Choosing moments to bound the energy of a C₁₀H₁₀ non-Kekulé diradical with one square in the Pariser–Parr–Pople model

The molecule is C₁₀H₁₀, with the SMILES [CH2]C=C1C(=C)C(C=C)=C1[CH2]. Its 10 carbons, numbered in that order, have one π orbital each, and the 10 bonds are 1–2–3–4–5, 6–7–8, 9–10, 3–9, 4–6 and 6–9. The Hamiltonian is H = −t Σ hᵢⱼ + U Σ nᵢ↑nᵢ↓ + Σ Vᵢⱼ(nᵢ − 1)(nⱼ − 1), where hᵢⱼ = Σσ (c†ᵢσ cⱼσ + h.c.) hops along a bond. Here t = 2.4 eV and U = 11.26 eV. The geometry is idealized as flat, with bonds of 1.4 Å, regular rings, radial bonds from the rings and 120° angles in the chains; 1–2–3–4 and 9–6–7–8 are trans. The last sum has each pair of atoms once. At r Å apart, Vᵢⱼ is Ohno's form U/√(1 + (Ur/14.4)²) rounded to 0.01 eV, which at the shortest distances gives 7.59 eV at 1.40 Å, 6.11 eV at 1.98 Å and 5.25 eV at 2.425 Å.

E₀ is the lowest energy of this finite lattice model with 10 π electrons. Which of 10 families of constraints raise a lower bound on it most cheaply?

Bounds are rounded outwards (lower ones down, upper ones up). Unless stated otherwise, gaps and percentages come from the printed numbers.

The Hückel levels are ±5.879, ±3.394, ±2.400 (twice) and 0 (twice) eV, so 10 free electrons leave an open shell, with two in the two orbitals at 0 eV, at a total of −28.15 eV. With the interaction, the best determinant found, with Sᶻ = 1, gives E₀ ≤ −18.875 eV, and a Lanczos vector of spin 1 over 63,504 determinants gives E₀ ≤ −19.992 eV. Their difference, 1.117 eV, serves as the correlation energy.

A ground state makes the matrix ⟨A†B⟩ positive semidefinite for A, B in any list of operators, and has ⟨A†(Σnᵢ − 10)⟩ = 0, so the least ⟨H⟩ under these conditions is a lower bound. The first list has 1, cᵢσ, nᵢ, nᵢ↑nᵢ↓, cᵢ↑cᵢ↓, the spins Sᵢ and their adjoints. Averaging over spin rotations, particle–hole conjugation and the symmetry (1↔8, 2↔7, 3↔6, 4↔9, 5↔10) leaves 117 unknown moments, and the bound is −28.146 eV, which up to rounding is no better than dropping the interaction. No state has the optimal moments found. They make atom 2 empty, single and double with probabilities p₀ = 0.000, p₁ = 1.000 and p₂ = 0.000, for which Cauchy–Schwarz limits √(⟨h₁₂⟩² + ⟨h₂₃⟩²) to √(8p₁)(√p₀ + √p₂) = 0.00, yet they have √(1.589² + 1.115²) = 1.94.

At atom 3 the equations of motion are
  [c₃↑, H] = −2.4c₂↑ − 2.4c₄↑ − 2.4c₉↑ + 11.26n₃↓c₃↑ + φc₃↑,
  [n₃↓c₃↑, H] = 11.26n₃↓c₃↑ + φn₃↓c₃↑ − 2.4(n₃↓c₂↑ − S⁻₃c₂↓ + c†₂↓c₃↑c₃↓) − 2.4(n₃↓c₄↑ − S⁻₃c₄↓ + c†₄↓c₃↑c₃↓) − 2.4(n₃↓c₉↑ − S⁻₃c₉↓ + c†₉↓c₃↑c₃↓),
where φ = 7.59(n₂ − 1) + 7.59(n₄ − 1) + 7.59(n₉ − 1) + 6.11(n₆ − 1) + … is the potential of the other atoms.
They suggest some of these 10 candidates, each taken together with adjoints, spin-rotated images and i ↔ j:
- Hubbard operators: nᵢ↓cᵢ↑ on the 10 atoms
- bond hops: c†ᵢσ cⱼσ′ on the 10 bonds
- spin-dressed electrons: Sᶻᵢcⱼ↑ + S⁻ᵢcⱼ↓ on the 10 bonds
- charge-dressed electrons: nᵢcⱼ↑ on the 10 bonds
- pair-dressed holes: c†ⱼ↓cᵢ↑cᵢ↓ on the 10 bonds
- spin-dressed Hubbard operators: Sᶻᵢ(nⱼ↓ − ½)cⱼ↑ + S⁻ᵢ(nⱼ↑ − ½)cⱼ↓ on the 10 bonds
- distant spin dressings: Sᶻᵢcₖ↑ + S⁻ᵢcₖ↓ on the 12 pairs i, k two bonds apart
- three-site operators: the spin-½ parts of c†cc, one factor per atom, on the 14 connected triples
- two-site density matrices: ρ ⪰ 0 on the 10 bonds
- stationarity conditions: ⟨[H, A†B]⟩ = 0, true of any eigenstate, for A and B of the form cᵢ↑ or nᵢ↓cᵢ↑

Each round tries every candidate left. The table gives the share of the remaining gap that it closes, and in brackets the moments that it adds. Of those that close at least 2% and a third of the round's largest share, the best per added moment is kept. A row ends when its family is kept. We stop after six rounds. Figures for sets whose bounds aren't printed use unrounded values.

candidate | round 1 | round 2 | round 3 | round 4 | round 5 | round 6
Hubbard operators | 52% (33) | 41% (28)
bond hops | 71% (131) | 61% (131) | 45% (131)
spin-dressed electrons | 0% (83) | 34% (78) | 25% (118) | 38% (111)
charge-dressed electrons | 44% (83) | 23% (78) | 34% (118) | 20% (111) | 33% (173)
pair-dressed holes | 36% (71) | 17% (71) | 3% (111) | 4% (97) | 17% (173) | 16% (235)
spin-dressed Hubbard operators | 0% (97) | 12% (92) | 11% (118) | 7% (118) | 8% (173) | 5% (235)
distant spin dressings | 0% (109) | 4% (109) | 4% (155) | 12% (155) | 7% (233) | 10% (297)
three-site operators | 0% (629) | 5% (629) | 11% (775) | 55% (678) | 54% (934) | 57% (1094)
two-site density matrices | 27% (5)
stationarity conditions | 0% (40) | 0% (40) | 0% (40) | 0% (40) | 0% (40) | 0% (40)

round | added | moments | largest block | seconds for the kept set | E₀ ≥ | gap/correlation energy
1 | two-site density matrices | 122 | 6 | 0.1 | −25.916 | 530%
2 | Hubbard operators | 150 | 10 | 0.1 | −23.484 | 313%
3 | bond hops | 281 | 11 | 0.3 | −21.907 | 171%
4 | spin-dressed electrons | 392 | 20 | 0.3 | −21.173 | 106%
5 | charge-dressed electrons | 565 | 30 | 0.7 | −20.778 | 70%
6 | three-site operators | 1659 | 72 | 7.5 | −20.331 | 30%

The spin-dressed electrons work together with the two-site density matrices: they raise the bound by under 0.001 eV in round 1, but by 2.026 eV in round 2. Once the Hubbard operators are in, the gain from pair-dressed holes falls from 0.985 eV to 0.094 eV. Leaving one family out of the final set multiplies its gap by 1.16 (two-site density matrices), 1.46 (Hubbard operators), 2.8 (bond hops), 2.1 (spin-dressed electrons), 1.61 (charge-dressed electrons) and 2.3 (three-site operators).

Here are some uncertified moments of the optima found, beside the symmetry-averaged trial state's. Spin correlations are left out where the energy needn't fix them yet.

moment | round 1 | round 2 | round 6 | trial state
⟨n₁↑n₁↓⟩ | 0.080 | 0.122 | 0.135 | 0.138
⟨n₂↑n₂↓⟩ | 0.080 | 0.193 | 0.185 | 0.187
⟨n₃↑n₃↓⟩ | 0.054 | 0.192 | 0.166 | 0.164
⟨n₄↑n₄↓⟩ | 0.076 | 0.200 | 0.189 | 0.195
⟨n₅↑n₅↓⟩ | 0.076 | 0.117 | 0.128 | 0.134
⟨h₁₂⟩ | 1.454 | 1.516 | 1.489 | 1.530
⟨h₂₃⟩ | 1.217 | 1.118 | 1.054 | 1.008
⟨h₃₄⟩ | 0.866 | 0.828 | 0.775 | 0.746
⟨h₃₉⟩ | 0.866 | 0.828 | 0.786 | 0.760
⟨h₄₅⟩ | 1.422 | 1.450 | 1.423 | 1.466
⟨S₁·S₂⟩ | – | – | −0.352 | −0.364
⟨S₂·S₃⟩ | – | – | −0.187 | −0.173
⟨S₃·S₄⟩ | – | – | −0.112 | −0.104
⟨S₃·S₉⟩ | – | – | −0.114 | −0.107

The mean occupations per one-electron orbital, each rounded on its own, are:

level | round 1 | round 2 | round 6 | trial state
−5.879 | 1.992 | 1.996 | 1.976 | 1.972
−3.394 | 1.987 | 1.980 | 1.944 | 1.937
−2.400 | 2.000 | 1.957 | 1.901 | 1.902
0.000 | 1.000 | 1.000 | 1.000 | 1.000
2.400 | 0.0002 | 0.043 | 0.099 | 0.098
3.394 | 0.013 | 0.020 | 0.056 | 0.063
5.879 | 0.008 | 0.004 | 0.024 | 0.028

With the multipliers checked in interval arithmetic, the families kept give −20.331 ≤ E₀ ≤ −19.992 eV. For the plain Hubbard model on the same graph, in units of t, here is the bracket with the first list and Hubbard operators, and the share of it that one more family closes.

model | Hubbard, U = 1t | Hubbard, U = 2t | Hubbard, U = 4t
E₀ ≤ | −9.590 | −7.851 | −5.436
E₀ ≥ | −9.920 | −8.473 | −6.413
bond hops | 0% | 1% | 3%
spin-dressed electrons | 64% | 60% | 56%
charge-dressed electrons | 15% | 17% | 17%
pair-dressed holes | 12% | 10% | 7%
spin-dressed Hubbard operators | 18% | 24% | 29%
distant spin dressings | 42% | 36% | 29%
three-site operators | 11% | 13% | 13%
two-site density matrices | 0% | 0% | 0%
stationarity conditions | 0% | 0% | 0%